The quadrupole moment Θ_xx of phospholide from energy bounds alone

Phospholide, C₄H₄P⁻, is the planar ring P–CH–CH–CH–CH, numbered 1 to 5 in that order. The ring atoms lie on a circle in the yz plane, with z pointing from its centre to P1 and numbers increasing from +z towards +y, and outside bonds are radial. Its bonds, and their symmetric copies, are P1–C2 = 1.77, C2–C3 = 1.41, C3–C4 = 1.41 and C–H = 1.09 Å. Ĥ is the Coulomb Hamiltonian of 6 π electrons (38 more are frozen) in 5 orbitals: π₁² π₂² π₃² of Hartree–Fock (RHF) in cc-pVDZ, and the 2 virtual π combinations closest to the STO-3G space. Its rounded integrals define a finite-basis problem, not the continuum one. Energies are in mEh, with totals counted from E(RHF) = −494.510 Eh. The Fock levels are π₁ −271 (26% each on C3 and C4), π₂ −97 (37% each on C2 and C5), π₃ −58 (55% on P1), π₄ 465 (32% on P1) and π₅ 565 (37% each on C3 and C4). Percentages are uncertified weights of orbitals on atoms and, below, of vectors in excitations i → a of the RHF determinant (only the largest are listed).

ψ is the lowest of 28 ¹A₁ states (in C₂v), and A is the quadrupole moment Θ_xx, ½Σq(3x² − r²) over all charges q, about the centre of nuclear charge (in ea₀²). Operators are projected on these states. Enclose ⟨A⟩ in ψ from the concavity of the lowest energy of Ĥ + λA, using a sharp floor under the second level and these trial states, found anew at each λ in fixed orbitals: Ritz vectors in the Hartree–Fock determinant's Krylov spaces. Bounds are rounded outwards. Widths are taken from the printed bounds; other table entries, intermediate steps and diagnostics use unrounded values.

As exceptions, the worked example's bounds on ⟨A⟩, its δ, each λ* and ratios quoted in the text come from the printed numbers. The Ritz bound U is rounded up, and Temple's L down.

Shell by shell, RHF gives −6.822 (nuclei and frozen electrons) + 2×0.894 (π₁) + 2×1.670 (π₂) + 2×0.909 (π₃) ≈ 0.12. A's spectrum lies between A₋ = −0.39 and A₊ = 7.59. With ψ as a trial state, the lowest ¹A₁ level of Ĥ + λ(A − 0.12) obeys E₀(λ) ≤ E₀(0) + λ(⟨A⟩ − 0.12). So ⟨A⟩ is enclosed by a Ritz bound U ≥ E₀(0) and Temple's L = E − σ²/(β − E) ≤ E₀(±λ), where E and σ are a trial state's mean energy and spread. β is the second level (at λ = 0, 72% π₃ → π₄) rounded down, and is proved by an untimed Cholesky factorization after lifting the lowest state. λ is in mEh per ea₀².

Krylov 4 (4 functions) has U = −40.1101. At λ = 5, L = −39.54446 − 4.7216²/(258 + 39.54446) ≈ −39.6194, so ⟨A⟩ ≥ 0.12 + (−39.6194 + 40.1101)/5 ≈ 0.218. At λ = −5, L = −40.77874 − 3.7246²/(246 + 40.77874) ≈ −40.8272, so ⟨A⟩ ≤ 0.12 + (−40.1101 + 40.8272)/5 ≈ 0.264.
λ | E | σ | β | L | ⟨A⟩
−20 | −43.4598 | 5.31 | 228 | −43.5637 | ≤ 0.293
−10 | −41.5555 | 3.84 | 240 | −41.6081 | ≤ 0.270
−5 | −40.7787 | 3.72 | 246 | −40.8272 | ≤ 0.264
−2 | −40.3650 | 3.87 | 250 | −40.4166 | ≤ 0.274
−1 | −40.2355 | 3.95 | 251 | −40.2892 | ≤ 0.300
0 | −40.1101 | 4.05 | 252 | −40.1664 | –
1 | −39.9889 | 4.16 | 254 | −40.0479 | ≥ 0.182
2 | −39.8718 | 4.29 | 255 | −39.9341 | ≥ 0.208
5 | −39.5445 | 4.72 | 258 | −39.6194 | ≥ 0.218
10 | −39.0771 | 5.61 | 264 | −39.1810 | ≥ 0.212
20 | −38.4215 | 7.69 | 276 | −38.6096 | ≥ 0.195

Summed over excited states, the uncertified curvature −E₀″(0) is χ = 2×0.510²/293 (72% π₃ → π₄) + 2×0.562²/391 (38% π₂ → π₅) + 2×0.311²/653 (39% π₂² → π₄²) + 2×0.422²/768 (42% π₂ π₃ → π₄ π₅) + … ≈ 0.00440. If the uncertainty δ = U − L(0) = 0.0563 and χ stayed constant, ±λ would give a width of 2δ/λ + χλ, which is least, 0.045, at λ* = √(0.1126/0.00440) ≈ 5.1. Of the actual 0.046, rounding aside, about 49% comes from curvature, 33% from the errors of L and the rest from the error of U. Upper bounds E cannot replace L: doing so at λ = ±0.5 would claim [0.24224, 0.24430], and miss the true 0.24178.

For each trial space, trying round λ in a range set by λ*, the excitation gap and A's spread, and with the width in units of 0.119, the distance from RHF's 0.123 to the uncertified true 0.242:
trial | dimension | ms each | δ | λ* | best λ tried | lower | upper | width
RHF | 1 | <0.1 | 130 | 240 | 200, −100 | A₋ | 3.7 | 34
Krylov 2 | 2 | 0.3 | 10 | 67 | 100, −50 | −0.01 | 0.72 | 6.1
Krylov 4 | 4 | 0.5 | 0.056 | 5.1 | ±5 | 0.218 | 0.264 | 0.39
Krylov 6 | 6 | 0.6 | 0.0020 | 0.95 | ±1 | 0.2374 | 0.2459 | 0.071
Krylov 8 | 8 | 0.8 | 4.9×10⁻⁵ | 0.15 | ±0.2 | 0.2410 | 0.2425 | 0.013

From Krylov 4 to Krylov 8, δ shrinks 1100-fold and the width 31-fold. The RHF value, 0.12329, is first excluded by Krylov 4, and Krylov 8 proves that correlation in this space raises ⟨A⟩ by 0.1177 to 0.1193 ea₀². ⟨A⟩ is positive, as Krylov 4 is the first to prove. Of the uncertified shift, 0.119, changes of occupation (chiefly π₁ −0.025, π₂ −0.046, π₃ −0.028, π₄ +0.055 and π₅ +0.044) supply 0.133. The other −0.014 is off-diagonal, A_pq times the density matrix, with its largest terms from π₁–π₃ (2×0.863×(−0.00635) ≈ −0.011) and π₃–π₄ (2×0.564×(−0.00200) ≈ −0.0023).